Positive kernels for the spin-½ chain with Heisenberg couplings 1/r² and short-range Ising bonds

Each site n ∈ ℤ has a spin Sₙ of length ½ (ħ = 1), and

H = Σₙ Σᵣ J(r) Sₙ·Sₙ₊ᵣ + Σₙ [0.5 SᶻₙSᶻₙ₊₁],

with J(r) = 1/r² for every r ≥ 1. Bound the ground-state energy per site, e, with no cut-off on the range.

Bounds are rounded outwards (lower ones down, upper ones up), and each term of a lower bound, such as the self-energy, is rounded down. Gaps and percentages come from the printed numbers.

For a block of ℓ adjacent spins with total spin T, let Q(ℓ) = T² ≥ 0. Summed over positions, it holds each pair at distance r < ℓ with weight 2(ℓ − r), and each Sₙ² with weight ℓ. Since J = 1, 1/4, 1/9, 1/16, 1/25, 1/36, … is convex, the numbers a(ℓ) = [J(ℓ − 1) − 2J(ℓ) + J(ℓ + 1)]/2 are positive: a(4) = 47/3600, a(5) = 37/7200, a(6) ≈ 0.00243, a(7) ≈ 0.00129, …. Per site, the sum of a(ℓ)Q(ℓ) over ℓ ≥ 4 is ½G(0) Sₙ² + Σᵣ G(r) Sₙ·Sₙ₊ᵣ, where G equals J for r ≥ 3 and continues inwards along a straight line, G(2) = 23/144, G(1) = 5/24 and G(0) = 37/144. G is called a positive kernel because this operator is nonnegative. Odd blocks have half-integer spin and Q ≥ 3/4, so it is even at least (3/4)[a(5) + a(7) + …] ≥ 0.0055.

Taking that operator out of H leaves J − G = 19/24 at r = 1 and 13/144 at r = 2, the short-range terms, and the self-energy −(37/288) Sₙ² = −37/384. Apart from that constant, this is the sum of the translates of

K = (19/48) (S₁·S₂ + S₂·S₃) + (13/144) S₁·S₃ + (1/4) (Sᶻ₁Sᶻ₂ + Sᶻ₂Sᶻ₃),

and so at least K's lowest level per site. The sectors of K begin at −0.46202 for total Sᶻ = ±½ (3 states) and 199/576 ≈ 0.345 for ±3/2 (1). So e ≥ −0.4621 − 0.0964 + 0.0055 = −0.553.

A matrix-product state of bond dimension 24, with blocks of over 49 spins bounded piecewise by Cauchy–Schwarz, gives e ≤ −0.489. It has ⟨Q(4)⟩ = 0.80, ⟨Q(5)⟩ = 0.95, ⟨Q(6)⟩ = 0.91, ⟨Q(7)⟩ = 1.03 and ⟨Q(12)⟩ = 1.15. Its Σ a(ℓ)[⟨Q(ℓ)⟩ − min Q(ℓ)] over 4 ≤ ℓ ≤ 49 is 0.016, which is 25% of the gap from −0.489 down to −0.553.

Using only blocks with ℓ ≥ 6 gives G(0), …, G(4) ≈ 0.1011, 0.0889, 0.0767, 0.0644, 0.0522, so J − G ≈ 0.9111, 0.1733, 0.0467, 0.0103. Sharing each remaining term unevenly among its copies on five spins gives

K = 0.15 S₁·S₂ + 0.30555 S₂·S₃ + 0.30555 S₃·S₄ + 0.15 S₄·S₅ + 0.05 S₁·S₃ + 0.0733 S₂·S₄ + 0.05 S₃·S₅ + 0.02335 S₁·S₄ + 0.02335 S₂·S₅ + 0.0103 S₁·S₅ + 0.05 Sᶻ₁Sᶻ₂ + 0.2 Sᶻ₂Sᶻ₃ + 0.2 Sᶻ₃Sᶻ₄ + 0.05 Sᶻ₄Sᶻ₅.

The sectors of K begin at −0.48212 for total Sᶻ = ±½, −0.286 for ±3/2 and 0.41035 for ±5/2. So e ≥ −0.4822 − 0.0380 (self-energy) + 0.0016 (odd blocks) − 0.0001 (rounding of the couplings) = −0.5187.

Below, couplings that fit in a cluster are bounded by minimizing over density matrices with equal left and right marginals. The longer ones are each set to their least value, −0.75 J(r), or absorbed in a kernel that equals J at those distances. It is the straight line, or an optimized one that may hold any squares of weighted sums of 25 adjacent spins and reweight the odd blocks. A gap is the distance to −0.489 as a fraction of |e| ≈ 0.489.

spins | ΣJ beyond the cluster | bond by bond | gap | straight line | gap | optimized | gap | its time
3 | 0.39 | −0.822 | 68% | −0.553 | 13% | −0.552 | 13% | 0.1 s
4 | 0.28 | −0.794 | 62% | −0.553 | 13% | −0.551 | 13% | 0.2 s
5 | 0.22 | −0.677 | 38% | −0.518 | 5.9% | −0.517 | 5.7% | 0.2 s
6 | 0.18 | −0.666 | 36% | −0.518 | 5.9% | −0.517 | 5.7% | 0.3 s
7 | 0.15 | −0.618 | 26% | −0.506 | 3.5% | −0.506 | 3.5% | 0.5 s
8 | 0.13 | −0.612 | 25% | −0.506 | 3.5% | −0.506 | 3.5% | 2 s

Altogether −0.506 ≤ e ≤ −0.489. The lower bound comes from the table's optimized entry for eight spins, by a separate certificate that is not printed. On eight spins the optimized kernel leaves a gap of 0.017, 7.2 times smaller than the 0.123 from bounding far bonds one by one. The kernels there, and the uncertified means of Sₙ·Sₙ₊ᵣ, are:

r | J | straight-line G | optimized G | mean with the optimized G | in the trial state
0 | – | 0.042 | 0.042 | – | –
1 | 1.0 | 0.039 | 0.040 | −0.451 | −0.438
2 | 0.25 | 0.035 | 0.037 | 0.192 | 0.179
3 | 0.11 | 0.032 | 0.034 | −0.181 | −0.146
4 | 0.063 | 0.029 | 0.031 | 0.145 | 0.105
5 | 0.040 | 0.025 | 0.027 | −0.181 | −0.095
6 | 0.028 | 0.022 | 0.023 | 0.192 | 0.079
7 | 0.020 | 0.019 | 0.020 | −0.451 | −0.074